Ising model on the Lieb lattice, with J₁, J₂, J₃ and Y

The infinite Lieb lattice consists of the integer points (x, y) with no odd coordinate (type A) or one (type B), with metric R² = x² + y². Each site has a spin σ = ±1, and H = Σ J σᵢσⱼ + Σ Y σᵢσⱼσₖσₗ, counting each pair once, with couplings labelled by symmetry class. Y acts on every image of the 4-site cluster (0,0), (1,0), (2,0), (0,1) (8/3 per site).

class | R² | example | pairs per site
1 | 1 | (0,0) to (1,0), A–B | 4/3
2 | 2 | (1,0) to (0,1), B–B | 4/3
3 | 4 | (0,0) to (2,0), A–A | 2/3

Bound the ground-state energy per site, E₀, for (J₁, J₂, J₃, Y) = (6, 1, 1, 1), (−10, 2, 4, 1), (2, −2, 1, 1) and (−3, 2, 1, 1).

With spatial averages C = ⟨σᵢσⱼ⟩ and U = ⟨σᵢσⱼσₖσₗ⟩, the energy per site is E = (4/3)J₁C₁ + (4/3)J₂C₂ + (2/3)J₃C₃ + (8/3)YU. An inequality that holds in every state of a small cluster can be averaged over all the cluster's symmetry images. That makes it a linear constraint on these moments in any configuration, periodic or not. Below, a, b, c, … are the values on a cluster's sites, in order, and brackets give the classes of their pairs. Each step adds a constraint that the last optimum violates, and minimizes E again. The steps were picked from a wider search, with the final certificate known.

For (6, 1, 1, 1), E = 8C₁ + (4/3)C₂ + (2/3)C₃ + (8/3)U. Term by term, E ≥ −38/3 at the moments (C₁, C₂, C₃, U) = (−1, −1, −1, −1).
On the right triangle a (0,0), b (1,0), c (0,1) [ab, ac in class 1; bc in 2], ⟨(a+b+c)²⟩ = 3 + 4C₁ + 2C₂ ≥ 1, as the sum is odd, so L₁ = 1 + 2C₁ + C₂ ≥ 0. It was −2 at the last optimum; now linear programming gives E ≥ −10 at (−1, 1, −1, −1).
On the straight row a (0,0), b (1,0), c (2,0) [ab, bc in 1; ac in 3], (a+b+c)² ≥ 1 gives L₂ = 1 + 2C₁ + C₃ ≥ 0. It was −2; now E ≥ −26/3 at (−1, 1, 1, −1).
On a (0,0), b (1,0), c (2,0), d (0,1), add these lines, whose means follow the arrows:
  ad + bc → 2C₁
  abcd → U
Over 2⁴ states the least sum is −1, so L₃ = 1 + 2C₁ + U ≥ 0. It was −2; now E ≥ −14/3 at (0, −1, −1, −1).
On the sites of L₃, add:
  bd → C₂
  ac → C₃
  abcd → U
Over 2⁴ states the least sum is −1, so L₄ = 1 + C₂ + C₃ + U ≥ 0. It was −2; now E ≥ −38/9 at (−1/3, −1/3, −1/3, −1/3).
On a (0,0), b (1,0), c (2,0), d (0,1), e (1,2), add:
  2(ab + ad + bc) → 6C₁
  2bd + de → 3C₂
  2ac → 2C₃
  cd − ce → 0, in a further class 4, with R² = 5
  2abcd → 2U
Over 2⁵ states the least sum is −3, so L₅ = 3 + 6C₁ + 3C₂ + 2C₃ + 2U ≥ 0. It was −4/3; now E ≥ −4 at (−1/2, 0, 0, 0).
The certificate is E + 4 = (5/6)L₁ + (1/3)L₂ + (7/3)L₃ + (1/6)L₅, in which no term is negative. From above, a search of periodic cells suggests σ = −1 only where 2x + y ≡ 0, 1 mod 4 (6-site cell). Per cell 6 of 8, 4 of 8 and 2 of 4 pairs are antiparallel, which matches the optimum, so E₀ = −4.
Relative to the ordering energy (a uniformly random configuration’s energy minus this one’s), 4, the gap went 217%, 150%, 117%, 17%, 5.6%, 0, and dropping one constraint reopens it to 28% (L₁), 17% (L₂), 117% (L₃) or 5.6% (L₅). In this structure (0,3) and (0,1) and their periodic copies can each change at no cost, and no two share a term, so the residual entropy is at least (1/3) ln 2 per site.

For (−10, 2, 4, 1), E = −(40/3)C₁ + (8/3)C₂ + (8/3)C₃ + (8/3)U. With L₁ to L₅, E ≥ −16 at (1, −1, −1, 1).
On the sites of L₂, (a−b+c)² ≥ 1 gives L₆ = 1 − 2C₁ + C₃ ≥ 0. It was −2, but (1, −1, 1, −1) still reaches −16.
On the sites of L₁, (b+c−a)² ≥ 1 gives L₇ = 1 − 2C₁ + C₂ ≥ 0. It was −2; now E ≥ −32/3 at (1, 1, 1, −1).
On the sites of L₃, add:
  −(ad + bc) → −2C₁
  abcd → U
Over 2⁴ states the least sum is −1, so L₈ = 1 − 2C₁ + U ≥ 0. It was −2; now E ≥ −64/9 at (1/3, −1/3, −1/3, −1/3).
On the sites of L₅, add:
  −2(ab + ad + bc) → −6C₁
  2bd + de → 3C₂
  2ac → 2C₃
  ce − cd → 0, in class 4
  2abcd → 2U
Over 2⁵ states the least sum is −3, so L₉ = 3 − 6C₁ + 3C₂ + 2C₃ + 2U ≥ 0. It was −4/3; now E ≥ −20/3 at (1/2, 0, 0, 0).
The certificate is E + 20/3 = 2L₆ + (5/3)L₇ + 2L₈ + (1/3)L₉. Take σ = +1 only where y ≡ 0 mod 4 (6-site cell). Per cell 2 of 8, 4 of 8 and 2 of 4 pairs are antiparallel, which matches the optimum, so E₀ = −20/3.
Relative to the ordering energy, 20/3, the gap went 140%, 140%, 60%, 6.7%, 0, and dropping one constraint reopens it to 60% (L₆), 33% (L₇), 60% (L₈) or 6.7% (L₉). For general couplings the multipliers are (J₃ − J₁ − 2J₂ − 4Y)/3 on L₆, (2J₂ − 3J₁ − 3J₃ − 12Y)/6 on L₇, (4Y − J₁ − 2J₂ − J₃)/3 on L₈ and (J₁ + 2J₂ + J₃ + 4Y)/6 on L₉. Varying J₃ alone, the proof holds for 2 ≤ J₃ ≤ 22/3. Below 2 the structure is beaten by σ = +1 everywhere, with moments (1, 1, 1, 1).

For (2, −2, 1, 1), E = (8/3)C₁ − (8/3)C₂ + (2/3)C₃ + (8/3)U. With L₁ to L₉, E ≥ −6 at (0, 1, −1, −1).
The certificate is E + 6 = (2/3)L₂ + (2/3)L₃ + (8/3)(1 − C₂) + 2(1 + U). Take σ = −1 only where x + y ≡ 0 mod 4 (6-site √2×√2 cell). Per cell 4 of 8, 0 of 8 and 4 of 4 pairs are antiparallel, which matches the optimum, so E₀ = −6.
Relative to the ordering energy, 6, dropping one constraint reopens the gap to 22% (L₃). Dropping just L₂ costs nothing. As C₁ = (1/2)L₃ − (1/2)(1 + U), any configuration within ε of E₀ has −(1/4)ε ≤ C₁ ≤ (3/4)ε.

For (−3, 2, 1, 1), E = −4C₁ + (8/3)C₂ + (2/3)C₃ + (8/3)U. With L₁ to L₉, E ≥ −14/3 at (0, −1, 1, −1).
The certificate is E + 14/3 = (2/3)L₉ + (2/3)(1 + C₂) + (2/3)(1 − C₃) + (4/3)(1 + U). Take σ = −1 only where y ≡ 1 mod 2 (3-site cell). Per cell 2 of 4, 4 of 4 and 0 of 2 pairs are antiparallel, which matches the optimum, so E₀ = −14/3.
For general couplings the multipliers are −2J₁/9 on L₉, (2J₁ + 4J₂)/3 on (1 + C₂), (−4J₁ − 6J₃)/9 on (1 − C₃) and (4J₁ + 24Y)/9 on (1 + U). Varying Y alone, the proof holds for Y ≥ 1/2.

The searches whose results were kept took 0.4 s.